How much do the electrons of Ti¹⁷⁺ repel?

Ti¹⁷⁺ (boron-like titanium) has 5 electrons and a fixed nucleus, with H = Σᵢ(−½∇ᵢ² − 22/rᵢ) + W (continuum, nonrelativistic, atomic units), where W sums 1/rᵢⱼ over 10 pairs. Bound ⟨W⟩ and ⟨Σ1/rᵢ⟩ in an exact ground state, of energy E.

Bounds are rounded outwards (lower ones down, upper ones up). The gap and percentages come from the printed numbers.

The Hartree–Fock determinant 1s² 2s² 2p ²P° gives E ≤ −615.8. So for any number t, a lower bound L on H + tW gives, in the ground state, t⟨W⟩ ≥ L − E ≥ L + 615.8. Smearing the 5 electrons to Gaussians of width s lowers their repulsion, and their difference from a screening charge (charges q shaped like exp(−r²/a²)) has a positive Coulomb energy. Dropping that square gives Onsager's inequality W ≥ Σᵢu(rᵢ) − D, with u(r) = maxₛ[Σq erf(r/√(a² + s²))/r − 1/(√(2π)s)] and D = ΣΣqq′/√(π(a² + a′²)). That leaves independent electrons, whose lowest levels we add up. At t = 0, (q, a) = (1.96, 0.079), (2.99, 0.28) gives D ≤ 54.87 (the unrounded sum of self-energies near 19.4, 12.7 and a cross term near 22.7). At a few radii, with one term for each Gaussian and the smeared electron's self-energy last, adding the terms as rounded:

r | best s | u(r) | screened charge 22 − ru
0.05 | 0.059 | 20.6 + 11.7 − 6.8 = 25.5 | 20.7
0.1 | 0.078 | 15.6 + 11.2 − 5.1 = 21.7 | 19.8
0.2 | 0.13 | 9.2 + 9.6 − 3.1 = 15.7 | 18.9
0.5 | 0.29 | 3.85 + 5.51 − 1.38 = 7.98 | 18.0

Lower bounds on the filled levels of −½∇² − 22/r + u are 1s² −217.94, 2s² −47.00, 2p −45.42, so E ≥ −575.30 − 54.87 ≥ −630.2. That gap, 14.4 or 2.3% of the upper bound's size, gets divided by t, so t can't be small, while a large t distorts the atom.

The ground state's kinetic energy is |E| (virial theorem), so rescaling it gives the sharper 2|E| − t⟨W⟩ ≤ 2√(|E||L|). As |E| − √(|E||L|) grows with |E| here, 615.8 may stand for |E|. The table shows both versions.

t | L | ⟨W⟩, plain | ⟨W⟩, rescaled
−1 | −665.5 | ≤ 49.7 | ≤ 48.8
−0.95 | −663.8 | ≤ 50.6 | ≤ 49.6
−0.7 | −654.8 | ≤ 55.8 | ≤ 54.9
−0.5 | −647.7 | ≤ 63.8 | ≤ 63.0
−0.2 | −637.1 | ≤ 106.5 | ≤ 105.6
0.7 | −606.7 | ≥ 13.0 | ≥ 13.0
1.5 | −581.1 | ≥ 23.1 | ≥ 23.4
2 | −565.7 | ≥ 25.0 | ≥ 25.5
3 | −536.9 | ≥ 26.3 | ≥ 27.2
5 | −488.3 | ≥ 25.5 | ≥ 26.9
7 | −457.0 | ≥ 22.6 | ≥ 24.3

At t = −1, the repulsion is gone, and L = −22²(2/2 + 3/8). Hence ⟨W⟩ ≤ 2(615.8 − √(615.8 × 665.5))/(−1) ≤ 48.8.

At t = 3, with u and D multiplied by 4, (q, a) = (1.97, 0.086), (2.93, 0.36) gives 4D ≤ 180.46 (the unrounded sum of self-energies near 72.0, 38.1 and a cross term near 70.4) and, per electron, the lower bounds 1s² −158.79, 2s² −14.34, 2p −10.17, so H + tW ≥ −356.43 − 180.46 ≥ −536.9. Hence ⟨W⟩ ≥ 2(615.8 − √(615.8 × 536.9))/3 ≥ 27.2.

So 27.2 ≤ ⟨W⟩ ≤ 48.8, around the determinant's 47.9. The width is 45% of that value and 1.5 times the energy gap, and rescaling removed 7.7% of the plain interval. The virial theorem also gives 22⟨Σ1/rᵢ⟩ = ⟨W⟩ + 2|E|, so ⟨Σ1/rᵢ⟩ is between (27.2 + 1231.6)/22 ≥ 57.21 and (48.8 + 1260.4)/22 ≤ 59.51. The determinant has 2 × 21.628 + 2 × 4.982 + 1 × 4.945 ≈ 58.17, subshell by subshell. The ratio of repulsion to nuclear attraction, ⟨W⟩/(⟨W⟩ + 2|E|), lies between 0.021 and 0.039.